Ising model on the close-packed bilayer: how to share the energy among clusters

The infinite close-packed bilayer consists of the integer points (x, y, z) with z = 0 or 1 and x − y ≡ z mod 3, with metric R² = x² + xy + y² + 2z². Each site has a spin σ = ±1, and H = Σ J σᵢσⱼ − Σ h σᵢ, counting each pair once, with couplings labelled by symmetry class.

class | R² | example | pairs per site
1 | 3 | (0,0,0) to (1,1,0), Δz = 0 | 3
1′ | 3 | (0,0,0) to (1,0,1), Δz = ±1 | 3/2
2 | 6 | (0,0,0) to (0,2,1) | 3/2
3′ | 9 | (0,0,0) to (2,1,1), Δz = ±1 | 3

Bound the ground-state energy per site, E₀, for (J₁, J₁′, J₂, J₃′, h) = (3, −1, 1, −1, 3), (4, −3, −3, 1, 12) and (3, 2, 1, 2, 12).

With spatial averages M = ⟨σ⟩ and C = ⟨σᵢσⱼ⟩, the energy per site is E = 3J₁C₁ + (3/2)J₁′C₁′ + (3/2)J₂C₂ + 3J₃′C₃′ − hM. If a cluster's energy ε averages to E over its symmetry images, then E₀ ≥ min ε. Equal shares divide each coefficient by the number of such terms in the cluster. Optimized shares, from a linear program, move weight between terms that are congruent under the lattice's symmetries. Consistent marginals also allow differences of congruent products that are not in H, which average to zero too. Every bound is checked exactly on all states. The clusters need not be nested, and a site's letter also stands for its value.

sites | cluster | terms in M, C₁, C₁′, C₂, C₃′ | states up to symmetry
6 | a (2,−1,0), b (0,0,0), c (1,1,0), d (1,0,1), e (2,1,1), f (0,2,1) | 6, 6, 5, 2, 2 | 24
8 | a (2,−1,0), b (0,0,0), c (3,0,0), d (1,1,0), e (0,−1,1), f (−2,0,1), g (1,0,1), k (−1,1,1) | 8, 10, 5, 4, 2 | 88
10 | a (2,−1,0), b (0,0,0), c (3,0,0), d (1,1,0), e (−1,2,0), f (2,2,0), g (0,3,0), k (1,0,1), l (2,1,1), m (0,2,1) | 10, 15, 9, 6, 6 | 208
12 | a (2,−1,0), b (0,0,0), c (−2,1,0), d (1,1,0), e (−1,2,0), f (0,3,0), g (0,−1,1), k (1,0,1), l (−1,1,1), m (2,1,1), o (0,2,1), p (−2,3,1) | 12, 18, 12, 9, 12 | 430

The 6-site cluster can be checked by hand. The table below lists its states up to symmetry, with their sums of the terms in M, C₁, C₁′, C₂, C₃′, and their energies.
For (3, −1, 1, −1, 3), equal shares for (M, C₁, C₁′, C₂, C₃′) are (−1/2, 3/2, −3/10, 3/4, −3/2), which gives ε₁ ≥ −44/5. Adding −(1/16)(a + b + e + f) + (1/8)(c + d) − (17/24)(ab + ef) + (17/48)(ac + bc + de + df) − (11/80)(ad + bd + ce + cf) + (11/20)cd − (1/8)(abd + cef) + (1/16)(acd + bcd + cde + cdf), which averages to 0, gives ε₁′ ≥ −19/3.
For (4, −3, −3, 1, 12), equal shares are (−2, 2, −9/10, −9/4, 3/2), which gives ε₂ ≥ −82/5. Adding −(1/4)(a + b + e + f) + (1/2)(c + d) − (5/4)(ab + ef) + (5/8)(ac + bc + de + df) − (9/40)(ad + bd + ce + cf) + (9/10)cd, which averages to 0, gives ε₂′ ≥ −12.
For (3, 2, 1, 2, 12), equal shares are (−2, 3/2, 3/5, 3/4, 3), which gives ε₃ ≥ −109/10. Adding −(23/32)(a + b + e + f) + (23/16)(c + d) + (1/16)(ab + ef) − (1/32)(ac + bc + de + df) + (9/160)(ad + bd + ce + cf) − (9/40)cd − (3/16)(abd + cef) + (3/32)(acd + bcd + cde + cdf), which averages to 0, gives ε₃′ ≥ −8.

abcdef | sums of its terms | 20ε₁ | 6ε₁′ | 20ε₂ | 2ε₂′ | 20ε₃ | 4ε₃′
++++++ | 6, 6, 5, 2, 2 | 60 | 18 | −120 | −12 | 150 | 30
+++++− | 4, 2, 3, 0, 0 | 2 | 8 | −134 | −9 | −64 | −7
++++−− | 2, 2, 1, −2, −2 | 64 | 14 | 12 | 0 | −158 | −22
+++−++ | 4, 2, −1, 2, 2 | −4 | −16 | −92 | −18 | 38 | −4
+++−+− | 2, 2, −3, 0, 0 | 58 | 20 | 54 | 6 | −56 | −16
+++−−− | 0, 6, −5, −2, −2 | 240 | 72 | 360 | 36 | −30 | −6
++−++− | 2, −2, 1, 0, 0 | −86 | −38 | −178 | −24 | −128 | −32
++−+−− | 0, −2, 3, −2, −2 | −48 | −38 | −104 | −24 | −174 | −32
++−−++ | 2, −2, −3, 2, 2 | −92 | −38 | −136 | −24 | −26 | −26
++−−+− | 0, −2, −1, 0, 0 | −54 | −17 | −62 | −9 | −72 | −32
++−−−− | −2, 2, 1, −2, −2 | 104 | 26 | 172 | 12 | 2 | −10
+−+++− | 2, −2, 1, 2, −2 | 4 | 16 | −328 | −24 | −218 | −32
+−++−+ | 2, −2, 1, −2, 2 | −176 | −38 | −28 | 6 | −38 | 4
+−++−− | 0, −2, −1, 0, 0 | −54 | −14 | −62 | −3 | −72 | 1
+−+−+− | 0, −2, −1, 2, −2 | 36 | 16 | −212 | −18 | −162 | −32
+−+−−+ | 0, −2, −1, −2, 2 | −144 | −38 | 88 | 12 | 18 | 4
+−+−−− | −2, 2, −3, 0, 0 | 98 | 32 | 214 | 24 | 104 | 26
+−−+−− | −2, −2, 1, 0, 0 | −46 | −20 | −18 | −6 | 32 | 16
+−−−+− | −2, −2, 1, 2, −2 | 44 | 22 | −168 | −12 | −58 | −26
+−−−−+ | −2, −2, 1, −2, 2 | −136 | −32 | 132 | 18 | 122 | 10
+−−−−− | −4, 2, 3, 0, 0 | 82 | 29 | 186 | 21 | 256 | 44
−−++−− | −2, −2, −3, 2, 2 | −52 | −26 | 24 | 0 | 134 | 46
−−+−−− | −4, 2, −1, 2, 2 | 76 | 14 | 228 | 18 | 358 | 86
−−−−−− | −6, 6, 5, 2, 2 | 180 | 54 | 360 | 36 | 630 | 126

For (3, −1, 1, −1, 3), take σ = −1 only where x + y + z ≡ 0 mod 2 (4-site cell). Its moments (M, C₁, C₁′, C₂, C₃′) are (0, −1/3, 1/3, −1, 1/3), so E₀ ≤ −6. The table gives a lowest state of each cluster under equal shares, and its lower bounds. Gaps, in brackets, are relative to the ordering energy (a uniformly random configuration’s energy minus this one’s), 6. An entry “same” repeats the bound to its left.

sites | lowest state | equal | optimized | marginals
6 | +−++−+ | −44/5 (47%) | −13/2 (8.3%) | −19/3 (5.6%)
8 | +++−−+++ | −33/5 (10%) | −6 | same
10 | ++−−−+++−− | −6 | same | same
12 | +−+−−+−++−+− | −15/2 (25%) | −6 | same

So E₀ = −6. On 6 sites equal shares pick +−++−+, which, averaged over the cluster's symmetries, gives ⟨ac⟩ = 0 but ⟨ab⟩ = −1, although these are congruent. On 6 sites optimized shares still allow ++−+−− (1/6), ++−−++ (1/6), +−++−+ (1/3) and +−+−−+ (1/3), which give ⟨acd⟩ = 1/6 but ⟨abd⟩ = −1/2.

For (4, −3, −3, 1, 12), take σ = −1 only at (0,0,0), (0,2,1), with periods (2,2,0), (−2,4,0) (8-site cell). Its moments are (1/2, 0, 0, 1, 0), so E₀ ≤ −21/2. Gaps, in brackets, are relative to the ordering energy, 21/2.

sites | lowest state | equal | optimized | marginals
6 | +−+++− | −82/5 (56%) | −12 (14%) | same
8 | +++−+++− | −84/5 (60%) | −11 (4.8%) | −21/2
10 | ++−+−++−++ | −53/5 (0.95%) | −21/2 | same
12 | +++−−++−−+++ | −12 (14%) | −21/2 | same

So E₀ = −21/2. On 8 sites optimized shares still allow +++−+++− (1/3), ++−−++−− (1/3), +−−++−−+ (1/6) and +−−+−++− (1/6), which give ⟨adg⟩ = −1/2 but ⟨abg⟩ = 1/6.

For (3, 2, 1, 2, 12), take σ = −1 only at (1,−2,0), (0,0,0), (3,0,0), (0,3,0), (1,4,0), (1,7,0), (0,−1,1), (1,0,1), (4,0,1), (7,0,1), (1,3,1), (1,6,1), with periods (4,4,0), (−4,8,0) (32-site cell). Its moments are (1/4, −1/4, 1/4, 0, −1/4), so E₀ ≤ −6. Gaps, in brackets, are relative to the ordering energy, 6.

sites | lowest state | equal | optimized | marginals
6 | +−+++− | −109/10 (82%) | −49/6 (36%) | −8 (33%)
8 | +++−+++− | −117/10 (95%) | −49/6 (36%) | −107/14 (27%)
10 | +++−+++−−− | −91/10 (52%) | −264/43 (2.3%) | −85/14 (1.2%)
12 | +++−−++−−+++ | −17/2 (42%) | −61/10 (1.7%) | same

So −85/14 ≤ E₀ ≤ −6. On 6 sites equal shares pick +−+++−, which gives ⟨c⟩ = 1 but ⟨a⟩ = 0.

The linear programs for the two largest clusters took 0.1 s on 10 sites and 0.2 s on 12 sites.